Casimir inequalities for a spin-½ Heisenberg strip with two sites, two hexagons and one octagon per cell

Each cell n ∈ ℤ has spins aₙ and bₙ of length ½ (ħ = 1), and

H = Σₙ [aₙ·bₙ + aₙ·bₙ₊₁ + bₙ·aₙ₊₂].

Bound the ground-state energy per cell, e, in exact rationals by adding angular momenta.

Bounds and percentage ranges are rounded outwards (lower ends down, upper ends up), but a fraction's decimal after ≈ is rounded to the nearest. The gap and percentages come from the printed bounds.

Averaged over n, let x = ⟨aₙ·bₙ⟩, y = ⟨aₙ·bₙ₊₁⟩ and z = ⟨bₙ·aₙ₊₂⟩, so that e = x + y + z. A block here is two groups of spins, with one coupling inside each and one between them. The pairs in a group of total length A add up to [A(A + 1) − Σs(s + 1)]/2, and groups of lengths A ≥ B have a scalar product in [−B(A + 1), AB]. A block's lowest level is a linear inequality on the means, and a linear program combines these.

Single bonds give x ≥ −3/4, y ≥ −3/4 and z ≥ −3/4, so e ≥ −3/4 − 3/4 − 3/4 = −9/4 = −2.25.

Blocks of three spins:
- a₁·(b₁ + b₂) ≥ −½×(1 + 1), so x + y ≥ −1 (the last optimum had −3/2).
- b₁·(a₁ + a₃) ≥ −½×(1 + 1), so x + z ≥ −1 (was −3/2).
- b₂·(a₁ + a₄) ≥ −½×(1 + 1), so y + z ≥ −1 (was −3/2).
Then e = (1/2)(x + y) + (1/2)(x + z) + (1/2)(y + z) ≥ −1/2 − 1/2 − 1/2 = −3/2 = −1.5. An optimal point is x = −1/2, y = −1/2, z = −1/2.

Blocks of four spins:
- b₂·(a₁ + a₂ + a₄) ≥ −½×(3/2 + 1), so x + y + z ≥ −5/4 (was −3/2).
Then e = (x + y + z) ≥ −5/4 = −1.25. An optimal point is x = −1/4, y = −1/4, z = −3/4. Such blocks of five or six gain nothing in x, y and z alone.

All two-group blocks of up to six among seven consecutive spins (ordered a₁, b₁, a₂, …), with 9 unknowns, stay at −5/4.

From above, take products of blocks in which two groups at full length are coupled to their least total spin. The projection theorem gives the moments, and a bond between blocks has their product. Periods of 1, 2, 3 and 4 cells were searched.
- Single spins, repeated every cell: point a₁ up and b₁ down. Then x = −1/4, y = −1/4 and z = −1/4, so e ≤ −3/4 = −0.75.
- Pairs: nothing lower was found.
- Up to five spins, repeated every four cells: couple a₁ + a₂ + a₄ (spin 3/2) with b₂ to total spin 1, pointing up, so that, for example, ⟨a₁·b₂⟩ = −5/12, ⟨aᶻ₁⟩ = 5/12 and ⟨bᶻ₂⟩ = −1/4; likewise b₁ + b₃ + b₄ with a₃, pointing down. Then x = (−2×25/144 − 2×5/12)/4 = −85/288, y = (−2×5/12 − 2×25/144)/4 = −85/288 and z = (−2×5/12 − 2×25/144)/4 = −85/288, so e ≤ −85/96 ≈ −0.8854.

Numerically, weighted clusters of 13 spins certify e ≥ −1.151 (1 s for the best cluster tried), and a matrix-product state of bond dimension 32 certifies e ≤ −1.104 (1 s). The gap between the rational bounds −5/4 and −85/96 is 0.3646, about 33% of |e| ≈ 1.104. By the numerical bounds, the rational lower bound's own error is 27 to 41% of that gap.

The matrix-product state has x = −0.395, y = −0.373 and z = −0.337 (uncertified).

With coupling J on the z bonds, e = x + y + Jz. The inequalities above give:

J | optimal x, y, z | e ≥
0 to 1 | −1/4, −3/4, −1/4 | −1 − (1/4)J
1 to 4 | −1/4, −1/4, −3/4 | −1/2 − (3/4)J